Two-sided bounds on the ionization energies of ClBS

ClBS is linear, in the order Cl–B–S along z. It has Cl–B = 1.69 Å and B–S = 1.62 Å. Ĥ is the Coulomb Hamiltonian of 10 electrons (28 more are frozen) in 8 orbitals: 3π⁴ 11σ² 4π⁴ of Hartree–Fock (RHF) in cc-pVDZ, and the span of their 3 most occupied MP2 natural virtuals. Its rounded integrals define a finite-basis problem, not the continuum one. Energies are in eV, with totals counted from E(RHF) = −881.786 Eh. The Fock levels are 3π −14.85 (86% on Cl), 11σ −14.39 (73% on S), 4π −10.73 (75% on S), 5π 5.69 (68% on B) and 12σ 13.10. Percentages are uncertified weights of orbitals on atoms and, below, of vectors in excitations i → a of the RHF determinant (only the largest are listed).

ψ is the lowest of 326 ¹A₁ states (in C₂v). Bound the vertical ionization energies I₁ ≤ I₂ ≤ …, counted within each symmetry, to ²B₂ and ²A₁ states of ClBS⁺ in the same orbitals, with trial spaces of up to n + 1 holes and n particles (1h, 2h1p, …) and sharp floors under higher levels. Bounds are rounded outwards. Widths are taken from the printed bounds; other table entries, intermediate steps and diagnostics use unrounded values.

As exceptions, the intervals for I + ε and comparisons between bounds come from the printed numbers. In the tables, the Ritz value θ₁ is an upper bound, and so is rounded up.

A converged Temple bound fixes ψ's energy at −1.7332. Counted from there, Ritz values θ_j are upper bounds on I_j. Let W be the Gram matrix of their residuals, with W₁₁ = σ₁². Let β_m be level m + 1, rounded down after an untimed diagonalization and proved by a Cholesky factorization, so that I_(m+1) ≥ β_m. If θ_m < β_m, the eigenvalues of the m×m matrix θ_j δ_jk − W_jk/√((β_m − θ_j)(β_m − θ_k)) are lower bounds on I₁ to I_m (Lehmann; Temple for m = 1).

²B₂ has 602 states, beginning with 94% 4π hole, 90% 3π hole, 87% 4π² → 5π and 86% 4π² → 5π, and β₁ = 14.18, β₂ = 18.55 and β₃ = 19.26. The bare 4π hole has θ = 10.730 + 1.733, and 10% of its variance is from 2h1p terms; its largest part is 35% 11σ 4π² → 5π 12σ. At 3h2p, θ₁ = 10.948, θ₂ = 14.331, W₁₁ = 4.573, W₂₂ = 7.346 and |W₁₂| = 0.7448. Temple gives I₁ ≥ 10.948 − 4.573/(14.18 − 10.948) ≈ 9.53. For m = 2 the diagonal is 10.948 − 4.573/7.602 = 10.35 and 14.331 − 7.346/4.219 = 12.59, and the coupling 0.7448/√(7.602×4.219) = 0.132, so I₁ ≥ 10.33 and I₂ ≥ 12.59.
space | size | ms | θ₁ | σ₁ | I₁ ≥ (m = 1) | I₁ ≥ (m = 2) | I₁ ≥ (m = 3) | I₂ without β₁
1h | 2 | 1 | 12.47 | 7.05 | −16.48 | −20.07 | – | [4.46, 16.59]
2h1p | 23 | 2 | 12.07 | 6.47 | −7.75 | −6.01 | – | [5.77, 15.87]
3h2p | 123 | 2 | 10.95 | 2.14 | 9.53 | 10.33 | −92.82 | [12.59, 14.34]
4h3p | 327 | 9 | 10.89 | 1.35 | 10.33 | 10.63 | 10.65 | [13.27, 14.28]
5h4p | 517 | 22 | 10.860 | 0.314 | 10.829 | 10.846 | 10.847 | [14.158, 14.187]
6h5p | 590 | 26 | 10.8580 | 0.0952 | 10.8551 | 10.8567 | 10.8568 | [14.167, 14.186]
At 6h5p, m = 3 is 2.4 times as tight as Temple. At 3h2p, m = 3 is 73 times looser than Temple.

²A₁ has 580 states, beginning with 93% 11σ hole, 84% 11σ 4π → 5π, 87% 11σ 4π → 5π and 78% 11σ 4π → 5π, and β₁ = 22.56, β₂ = 23.11 and β₃ = 23.70. The bare 11σ hole has θ = 14.395 + 1.733, and 17% of its variance is from 2h1p terms; its largest part is 45% 11σ 4π² → 5π². At 2h1p, Temple gives I₁ ≥ 15.559 − 5.650²/(22.56 − 15.559) ≈ 10.99.
space | size | ms | θ₁ | σ₁ | I₁ ≥ (m = 1) | I₁ ≥ (m = 2) | I₁ ≥ (m = 3)
1h | 1 | 0.9 | 16.13 | 6.85 | 8.83 | – | –
2h1p | 18 | 1 | 15.56 | 5.65 | 10.99 | – | –
3h2p | 114 | 2 | 14.62 | 2.44 | 13.86 | −24.85 | −20.02
4h3p | 316 | 8 | 14.51 | 1.01 | 14.37 | 14.38 | 14.38
5h4p | 501 | 19 | 14.485 | 0.387 | 14.465 | 14.467 | 14.468
6h5p | 572 | 24 | 14.4820 | 0.0111 | 14.4819 | 14.4819 | 14.4819
At 3h2p, m = 2 is 52 times looser than Temple.

The best bounds, including those from β, compare with Koopmans' theorem (ε is the Fock level, as rounded) as follows, for the distinct tabulated levels enclosed to within 2 eV:
state | largest part | I | width/I | Koopmans' −ε | I + ε
1 ²B₂ | 94% 4π hole | [10.8568, 10.8580] | 0.011% | 10.73 | [0.1268, 0.1280]
2 ²B₂ | 90% 3π hole | [14.18, 14.186] | 0.042% | 14.85 | [−0.670, −0.664]
1 ²A₁ | 93% 11σ hole | [14.4819, 14.4820] | 0.00069% | 14.39 | [0.0919, 0.0920]

So 2 ²B₂ lies at least 0.2959 eV below 1 ²A₁, against Koopmans' order.